A donor near a hard surface in a strong magnetic field

A unit charge sits at the origin, and the electron is kept to 0.5 < z by a hard wall, with no image forces. In effective atomic units the nonrelativistic electron has H = ½(p + A)² − 5000 − 1/r, with A = 5000(−y, x, 0), so B = 10000, and the lowest Landau level is at 0. In the 3D continuum, enclose E, the lowest level with L_z = 0.

Bounds, including those on constants and percentages, are rounded outwards (lower ones down, upper ones up), as are the least and greatest depths. Gaps and percentages come from the printed numbers.

Since 1/r ≤ 1/z, one-dimensional hydrogen gives E ≥ −1/2.

The Landau level n costs 10000n. Let Vₙ(z) be the attraction's element between levels 0 and n. A unit charge at the origin has V₀ = √5000·g, with ζ = √5000·|z| and g = √π exp(ζ²) erfc ζ. That peaks at √(5000π) ≤ 125.4, where (Vₙ/V₀)² = 1/4, 9/64 and 25/256 for n = 1, 2, 3, and falls as 1/|z| − 0.0001/|z|³. On n ≥ 1, a computed matrix norm gives 1/r ≤ 1.61n√B, so the attraction uses at most 1.61/√10000 ≤ 0.017 of those levels' cost. Completing the square on them puts E between the lowest levels of the 1D wells V₀ and
  W = V₀ + Y/0.983,  Y = Σ Vₙχₙ over all n ≥ 1.
Freezing z gives χₙ = Vₙ/(10000n), and Schur's test allows the smoothed χₙ = (10000n + ½p_z²)⁻¹Vₙ, taken on the whole line. The table's Y is summed from unrounded Vₙ.
z | axial attraction | V₀ | V₁ | V₂ | frozen Y | smoothed Y
0.5 | 2.00 | 2.00 | 7.98e-4 | 9.5e-7 | 6.4e-11 | 6.4e-11
0.5025 | 1.99 | 1.99 | 7.86e-4 | 9.3e-7 | 6.2e-11 | 6.2e-11
0.505 | 1.98 | 1.98 | 7.75e-4 | 9.1e-7 | 6.0e-11 | 6.0e-11
0.51 | 1.96 | 1.96 | 7.52e-4 | 8.6e-7 | 5.7e-11 | 5.7e-11
0.52 | 1.92 | 1.92 | 7.10e-4 | 7.8e-7 | 5.0e-11 | 5.0e-11
0.55 | 1.82 | 1.82 | 6.00e-4 | 5.9e-7 | 3.6e-11 | 3.6e-11
0.7 | 1.43 | 1.43 | 2.91e-4 | 1.8e-7 | 8.5e-12 | 8.5e-12

The nodes of u″ = −q²u, q² = 2(depth + ε), count the levels below ε. Take ε = −0.282 with the frozen W's greatest depth in each step, and ε = −0.211 with V₀'s least. Start from u(0.5) = 0, and carry q and u′/u unrounded.
z | greatest | q | final u′/u | least | q | final u′/u
0.5 to 0.9 | 2 | 1.85 | 2.02 | 1.11 | 1.34 | 2.26
0.9 to 1.1 | 1.12 | 1.29 | 1.19 | 0.908 | 1.18 | 1.35
1.1 to 1.3 | 0.911 | 1.12 | 0.751 | 0.767 | 1.05 | 0.883
1.3 to 1.5 | 0.771 | 0.989 | 0.480 | 0.664 | 0.952 | 0.593
1.5 to 1.7 | 0.667 | 0.877 | 0.296 | 0.587 | 0.867 | 0.394
1.7 to 1.9 | 0.59 | 0.785 | 0.162 | 0.526 | 0.794 | 0.247
1.9 to 2.2 | 0.528 | 0.701 | 0.0115 | 0.454 | 0.697 | 0.0925
2.2 to 2.4 | 0.456 | 0.590 | −0.0583 | 0.416 | 0.640 | 0.00985
2.4 to 2.7 | 0.418 | 0.522 | −0.143 | 0.37 | 0.564 | −0.0862
2.7 to 3 | 0.372 | 0.424 | −0.206 | 0.332 | 0.492 | −0.164
3 to 3.4 | 0.334 | 0.322 | −0.271 | 0.293 | 0.405 | −0.246
3.4 to 3.9 | 0.295 | 0.161 | −0.328 | 0.256 | 0.300 | −0.333
3.9 to 4.6 | 0.257 | 0.224i | −0.380 | 0.217 | 0.110 | −0.445
4.6 to 5.7 | 0.218 | 0.358i | −0.408 | 0.174 | 0.272i | −0.697
Beyond 5.7 the depths 0.176 and 0 add a node if u′/u < −0.460 and −0.650. With 0 and 1 nodes, −0.282 ≤ E ≤ −0.211.

With fine steps, and χ₁ to χ_N smoothed and used in the trial f(z)(|0⟩ + Σχₙ|n⟩):
N | lower | upper | gap/binding | seconds
0 | −0.244535 | −0.244502 | 0.013% | 0.1
1 | −0.244535 | −0.244502 | 0.013% | 0.09
Relative gaps use the electron's binding energy at the best upper bound, 0.244502. The adiabatic approximation, which keeps V₀ alone, has its level between −0.244535 and −0.244502. So the fine steps account for a gap of at most 0.014%, and that approximation misses at most 0.014% of the binding. The binding energy is overstated 2.0 times by 1/r ≤ 1/z.

The adiabatic state has ⟨V₀⟩ ≈ 0.393, ⟨z⟩ ≈ 3.1 and √⟨z²⟩ ≈ 3.41 (uncertified), and rms distance from the axis √(2/10000) ≈ 0.0141.

Varying B:
B | lower | upper
10000 | −0.244535 | −0.244502
30000 | −0.244542 | −0.244510
70000 | −0.244545 | −0.244512
150000 | −0.244545 | −0.244513
300000 | −0.244546 | −0.244513